Sturmian bounds for H₆⁵⁺ as a piece of the face-centred cubic lattice

Nuclei 1–6, each of charge 1, are fixed at (0,1,0), (0,1,2), (1,0,0), (1,0,2), (1,1,1) and (2,2,1), in units of 3/√2. An electron in ℝ³, at distances r₁, …, r₆ from them, has H = −½Δ − 1/r₁ − … − 1/r₆ in atomic units. We enclose its ground energy E.

Bounds are rounded outwards (lower ones down, upper ones up), and the ratios Mv/v up for E's lower bound and down for its upper one. Gaps and percentages of −E come from the printed bounds.

The point group C₂v makes the sites within {1–4} equivalent. The table gives the distances Rᵢⱼ, the potential of the other charges Zⱼ, and ⟨H⟩ (rounded up) in each nucleus's own 1s orbital. Distances, overlaps and matrices are shown rounded, but used unrounded.
site | to 1 | to 2 | to 3 | to 4 | to 5 | to 6 | Σ Zⱼ/Rᵢⱼ | 1s energy
1 | 0 | 4.24 | 3 | 5.20 | 3 | 5.20 | 1.29 | −1.78
5 | 3 | 3 | 3 | 3 | 0 | 3 | 1.67 | −2.15
6 | 5.20 | 5.20 | 5.20 | 5.20 | 3 | 0 | 1.10 | −1.59
Site 5 gives E ≤ −2.15, and merging all 6 units of charge gives E ≥ −18.

In the inner product of −½Δ + k²/2, k/rᵢ = Σₙ Pᵢₙ/n, where Pᵢₙ projects on the n² Sturmians of shell n about site i (hydrogen orbitals, all with exponent k). So H ≥ −k²/2 exactly when K = Σ ZᵢPᵢₙ/n is at most k (Birman–Schwinger). Past shell N, replacing 1/n by 1/(N+1) raises K and gives a lower bound on E, while replacing it by 0 gives an upper bound. As Σₙ Pᵢₙ = 1, either leaves a finite matrix.

For N = 1, K ≤ 3 + ½Σ ZᵢPᵢ₁, and that sum's nonzero eigenvalues are those of Mᵢⱼ = S(Rᵢⱼ)Zⱼ, with the overlap S(R) = (1+kR)e^(−kR). For a positive v, the top one lies between the least and greatest (Mv)ᵢ/vᵢ (Collatz–Wielandt). At k = 3.55, S(3) = 0.00028 and the rest are under 0.0005. With v = 1 the greatest ratio is 1.002. So K ≤ 3 + 1.002/2 ≤ 3.55, and E ≥ −6.30125.
For the upper bound, K ≥ Σ ZᵢPᵢ₁. At k = 1.28, S(3) = 0.104, S(4.24) = 0.028 and S(5.20) = 0.0099. Here are M, with its columns summed over equivalent sites, and a v:
M | 1–4 | 5 | 6 | v | Mv/v
1 | 1.142 | 0.104 | 0.010 | 2 | 1.303
5 | 0.416 | 1 | 0.104 | 3 | 1.312
6 | 0.040 | 0.104 | 1 | 1 | 1.391
So K reaches 1.303 ≥ 1.28, and E ≤ −0.8192.

More shells, with k tuned, give these bounds in interval arithmetic. Only functions invariant under C₂v are needed, as the ground state is positive.
N | functions | tail 6/(N+1) | lower | upper | gap/(−E) | time
1 | 3 | 3 | −6.13 | −0.84 | 241% | 10 ms
2 | 11 | 2 | −3.58 | −1.17 | 110% | 10 ms
3 | 28 | 3/2 | −2.63 | −1.55 | 49% | 10 ms
4 | 56 | 6/5 | −2.32 | −1.88 | 20% | 20 ms
6 | 159 | 6/7 | −2.225 | −2.165 | 2.7% | 40 ms
8 | 344 | 2/3 | −2.210 | −2.184 | 1.2% | 0.1 s
12 | 1056 | 6/13 | −2.2026 | −2.1949 | 0.35% | 1.4 s
15 | 1984 | 3/8 | −2.2012 | −2.1971 | 0.19% | 5.1 s
From N = 8 to 15 the gap falls like N^−2.9. The upper bound passes site 5's −2.15 by N = 6. An uncertified Ritz calculation in 294 Gaussians gives −2.1995.

A cut only misprices the weight beyond it. Here, uncertified, are the N = 15 trial state's weights ⟨Pᵢₙ⟩ in percent, the Gaussians' ⟨1/rᵢ⟩ = −∂E/∂Zᵢ, and the same derivative of the N = 2 lower bound.
site | n=1 | 2 | 3 | 4 | 5 | 6 | 7 | n>7 | ⟨1/rᵢ⟩ | at N=2
1 | 3.5 | 8.2 | 20.4 | 31.7 | 23.3 | 6.7 | 1.7 | 4.5 | 0.369 | 1.12
5 | 51.2 | 30.6 | 11.6 | 4.2 | 1.2 | 0.4 | 0.3 | 0.5 | 0.926 | 1.59
6 | 0.7 | 2.8 | 11.4 | 27.7 | 33.0 | 16.4 | 2.8 | 5.2 | 0.295 | 0.962
So ⟨−½Δ⟩ ≈ −2.200 + 4×0.369 + 0.926 + 0.295 ≈ 0.50. Cutting only some sites from 8 shells to 2 drops the lower bound from −2.210 to −3.120 for {1–4} (41% of −E), −2.381 for {6} (7.8%) and −2.228 for {5} (0.82%).

Taking one nucleus away, with the others fixed, releases its repulsion less the rise in E:
removed | N | new E | repulsion lost | net energy released
1 | 8 | [−1.886, −1.862] | [1.2872, 1.2873] | [0.948, 0.977]
5 | 13 | [−1.6093, −1.6004] | [1.6666, 1.6667] | [1.065, 1.079]
6 | 13 | [−1.9255, −1.9204] | [1.1031, 1.1032] | [0.8223, 0.8316]
Losing nucleus 5 provably releases most among these.